Weighted cluster bounds for the mass-imbalanced Hubbard model on a chain with four-rings and four sites per cell at n = 1

Spin-½ electrons move on an infinite one-dimensional lattice with sites A, B, C and D in each cell. Each cell's bonds, with the far end's cell offset in brackets, are of five types:
  α: A–B
  β: A–D, C–A(1)
  γ: B–C, D–B(1)
  δ: C–D
  ζ: A–A(1)
Coordination numbers are 5 for A, and 3 for B, C and D.

  H = Σ_bonds [−t↑ T↑_ij − t↓ T↓_ij] + Σ_sites (U/2) q_i²,

with T↑_ij = c†_i↑ c_j↑ + h.c., T↓_ij = c†_i↓ c_j↓ + h.c. and q_i = n_i − 1. Here t↑ = 1, t↓ = 0.8 and U = 4. There is n = 1 electron per site, with any magnetization, and e is the ground-state energy per site. How well do clusters of 2 to 8 sites bound e from below?

Bounds are rounded outwards (lower ones down, upper ones up), and levels are rounded down unless marked “about”. Unless stated otherwise, gaps and percentages come from the printed numbers.

Single bonds. Sharing each site's terms equally among its bonds writes H as a sum of two-site operators h.
  α, 1 per cell (1 = A, 2 = B): h = −T↑_12 − 0.8 T↓_12 + 0.4 q_1² + (2/3) q_2². With N = 0 to 4 electrons the lowest levels are 16/15, 8/15 − (1/15)√229 ≥ −0.4756, 8/15 − (1/15)√793 ≥ −1.3441, 8/15 − (1/15)√229 ≥ −0.4756 and 16/15.
  β, 2 per cell (1 = A, 2 = D): the same h as α.
  γ, 2 per cell (1 = B, 2 = C): h = −T↑_12 − 0.8 T↓_12 + (2/3)(q_1² + q_2²). The levels are 4/3, −1/3, 2/3 − (1/15)√829 ≥ −1.2529, −1/3 and 4/3.
  δ, 1 per cell (1 = C, 2 = D): the same h as γ.
  ζ, 1 per cell (1 = A, 2 = A): h = −T↑_12 − 0.8 T↓_12 + 0.4(q_1² + q_2²). The levels are 0.8, −0.6, 0.4 − 0.2√85 ≥ −1.4440, −0.6 and 0.8.
The minima add, so e ≥ [−1.3441 + 2 × (−1.3441) + 2 × (−1.2529) − 1.2529 − 1.444]/4 ≥ −2.3088.

Upper bounds come from trial states. Uncorrelated sites, filled at random so as to minimize just the on-site terms, have energy 0. A Hartree–Fock state in a doubled cell (local spins up to 0.40, hardly any net spin) gives e ≤ −0.5744. Matrix-product states of bond dimension 16, 40 and 100 give e ≤ −0.6134, −0.6285 and −0.6319. A gap is the distance from a lower bound to −0.6319, relative to the energy 0.6319 gained over the uncorrelated sites.

Anderson's clusters. Averaging a ground state over the lattice's symmetries keeps its energy and gives equivalent terms equal means. The equivalent sites are C ~ D. So if a cluster operator h has the same total coefficient, for each type of term, as one cell of H − μ Σ q_i, then 4e = ⟨h⟩, which is at least the lowest level λ of h over all sectors of particle number and Sᶻ. Each bound has its own best μ, and a cluster's means refer to a mixture of the lowest states of h with the right density. Several clusters (I, II, …) may share h, and then their λ add. In equal sharing, each of them counts once for every symmetric copy that it has per cell. The table gives the lower bound on e when each total is shared equally, and when the shares are optimized. Sites are named by position, so B1 is site B of cell 1.
row | sites | shape | bonds | largest sector | equal weights | optimized | gap | seconds
(a) | A0 B0 C0; A0 C0 D0; A0 C0 A1 | path; path; path | 1α 1γ; 1β 1δ; 1β 1ζ | 9 | −1.5661 | −1.4836 | 135% | 0.2
(b) | B0 C0 D0; A0 B0 D0; A0 C0 A1 | path; path; path | 1γ 1δ; 1α 1β; 1β 1ζ | 9 | −1.6147 | −1.5085 | 139% | 0.2
(c) | A0 B0 C0 D0; A0 C0 D0 A1 | 4-ring; 4-ring | 1α 1β 1γ 1δ; 2β 1δ 1ζ | 36 | −1.2700 | −1.1538 | 83% | 0.4
(d) | A0 B0 C0 D0 A1 | three 4-rings | 1α 2β 1γ 1δ 1ζ | 100 | −0.9316 | −0.8368 | 32% | 0.3
(e) | A0 B0 C0 D0 A1 B1 | five 4-rings | 2α 2β 2γ 1δ 1ζ | 400 | −0.8164 | −0.8164 | 29% | 0.3
(f) | A0 B0 C0 D0 A1 B1 C1 | five 4-rings, one dangling site | 2α 2β 3γ 1δ 1ζ | 1225 | −0.8165 | −0.7491 | 19% | 4
(g) | A0 C0 D0 A1 B1 C1 D1 A2 | six 4-rings | 1α 4β 2γ 2δ 2ζ | 4900 | −0.7732 | −0.7188 | 14% | 17
Optimized, (f) with 7 sites beats every equal-weight row.

Number the sites as listed, from 1. Row (c) has bonds α 12, β 14, γ 23, δ 34 in I and β 13 24, δ 23, ζ 14 in II. Its optimized weights, at μ = 0, round to
  h on I = −0.8 T↓_12 − 0.15 T↓_14 − 1.6 T↓_23 − 0.42 T↓_34 − T↑_12 − 0.23 T↑_14 − 2 T↑_23 − 0.52 T↑_34 + 2 q_2² + 2.68 q_3² − 0.03 q_4².
  h on II = −1.45(T↓_13 + T↓_24)/2 − 0.38 T↓_23 − 0.8 T↓_14 − 1.77(T↑_13 + T↑_24)/2 − 0.48 T↑_23 − T↑_14 + 2(q_1² + q_4²)/2 + 1.35(q_2² + q_3²)/2.
With 0, 1, 2, … electrons the lowest levels are about 4.65, 0.15, −2.37, −2.464, −2.466, −2.464, −2.37, 0.15, 4.65 on I; 3.35, 0.79, −1.06, −1.70, −2.149, −1.70, −1.06, 0.79, 3.35 on II. The proved minima give e ≥ [−2.4661 − 2.1495]/4 = −1.1539. A separate certificate, not shown, has less rounded coefficients, and its own minima over all particle numbers give −1.1538.

Row (d) has bonds α 12, β 14 35, γ 23, δ 34, ζ 15. Its optimized weights, at μ = 0, round to
  h = −0.8 T↓_12 − 0.4 T↓_14 − 1.2 T↓_35 − 1.6 T↓_23 − 0.8 T↓_34 − 0.8 T↓_15 − T↑_12 − 0.52 T↑_14 − 1.48 T↑_35 − 2 T↑_23 − T↑_34 − T↑_15 + 0.86 q_1² + 1.14 q_5² + 2 q_2² + 4.06 q_3² − 0.06 q_4².
The levels are about 8.00, 2.10, −1.34, −2.51, −3.350, −3.347, −3.350, −2.51, −1.34, 2.10, 8.00. The proved minimum gives e ≥ −3.3502/4 ≥ −0.8376. A separate certificate with less rounded coefficients gives −0.8368.

Row (f) has bonds α 12 56, β 14 35, γ 23 46 67, δ 34, ζ 15. In its certificate, at μ = 0, h is the sum over rows of the coefficient times the average of the operators.
operators | equal share | mean at equal shares (uncertified) | optimized coefficient, rounded
T↑_ij on α bonds, total −1:
  T↑_12 | 1/2 | 0.14 | −0.37
  T↑_56 | 1/2 | 0.15 | −0.63
T↓_ij on α bonds, total −0.8:
  T↓_12 | 1/2 | 0.14 | −0.29
  T↓_56 | 1/2 | 0.15 | −0.51
T↑_ij on β bonds, total −2:
  T↑_14 | 1/2 | 0.42 | −1.11
  T↑_35 | 1/2 | 0.38 | −0.89
T↓_ij on β bonds, total −1.6:
  T↓_14 | 1/2 | 0.42 | −0.9
  T↓_35 | 1/2 | 0.38 | −0.7
T↑_ij on γ bonds, total −2:
  T↑_23 | 1/3 | 0.37 | −0.5
  T↑_46 | 1/3 | 0.26 | −1.12
  T↑_67 | 1/3 | 0.67 | −0.38
T↓_ij on γ bonds, total −1.6:
  T↓_23 | 1/3 | 0.36 | −0.39
  T↓_46 | 1/3 | 0.25 | −0.91
  T↓_67 | 1/3 | 0.67 | −0.3
q_i² on A, total 2:
  q_1² | 1/2 | 0.22 | 1.15
  q_5² | 1/2 | 0.21 | 0.85
q_i² on B, total 2:
  q_2² | 1/2 | 0.09 | 0.11
  q_6² | 1/2 | 0.20 | 1.89
q_i² on C and D, total 4:
  q_3² | 1/3 | 0.21 | 1.56
  q_4² | 1/3 | 0.20 | 2.48
  q_7² | 1/3 | 0.15 | −0.04
The terms that leave no choice add −T↑_34 − 0.8 T↓_34 − T↑_15 − 0.8 T↓_15.
The levels are about 8.00, 3.77, 0.72, −0.90, −1.98, −2.77, −2.994, −2.996, −2.994, −2.77, −1.98, −0.90, 0.72, 3.77, 8.00. The proved minimum gives e ≥ −2.9965/4 ≥ −0.7492. A separate certificate with less rounded coefficients gives −0.7491. Equal weights let ⟨T↓_67⟩ exceed ⟨T↓_46⟩ by 0.42, and the optimum brings both to about 0.44.

Reweighting (f) gains 0.0674, or 37% of its gap at equal weights. By the unrounded bounds of separate runs, reweighting only q_i² gives 45% of that gain, only T↑_ij gives 24%, only T↓_ij gives 23% and only q_i gives under 1%. Reweighting all but q_i² gives 27%, all but T↑_ij gives 79%, all but T↓_ij gives 83% and all but q_i gives over 99%.

The gap 0.1172 of (f) splits among the terms of H by the difference of their uncertified means:
term | coefficient per site | mean in the bound | in the best trial state | part of the gap
T↑_ij on α bonds | −0.25 | 0.164 | 0.186 | −0.006
T↓_ij on α bonds | −0.2 | 0.166 | 0.181 | −0.003
T↑_ij on β bonds | −0.5 | 0.319 | 0.307 | 0.006
T↓_ij on β bonds | −0.4 | 0.313 | 0.303 | 0.004
T↑_ij on γ bonds | −0.5 | 0.445 | 0.431 | 0.007
T↓_ij on γ bonds | −0.4 | 0.439 | 0.427 | 0.005
T↑_ij on δ bonds | −0.25 | 0.279 | 0.312 | −0.008
T↓_ij on δ bonds | −0.2 | 0.272 | 0.307 | −0.007
T↑_ij on ζ bonds | −0.25 | 0.542 | 0.307 | 0.059
T↓_ij on ζ bonds | −0.2 | 0.540 | 0.303 | 0.047
q_i² on A | 0.5 | 0.214 | 0.219 | 0.003
q_i² on B | 0.5 | 0.178 | 0.182 | 0.002
q_i² on C and D | 1 | 0.180 | 0.188 | 0.008

Result: −0.7188 ≤ e ≤ −0.6319, a gap of 14%. The lower bound comes from row (g), by a separate certificate that is not shown. The best mean-field energy found, −0.5744, is too high by 0.0575 to 0.1444.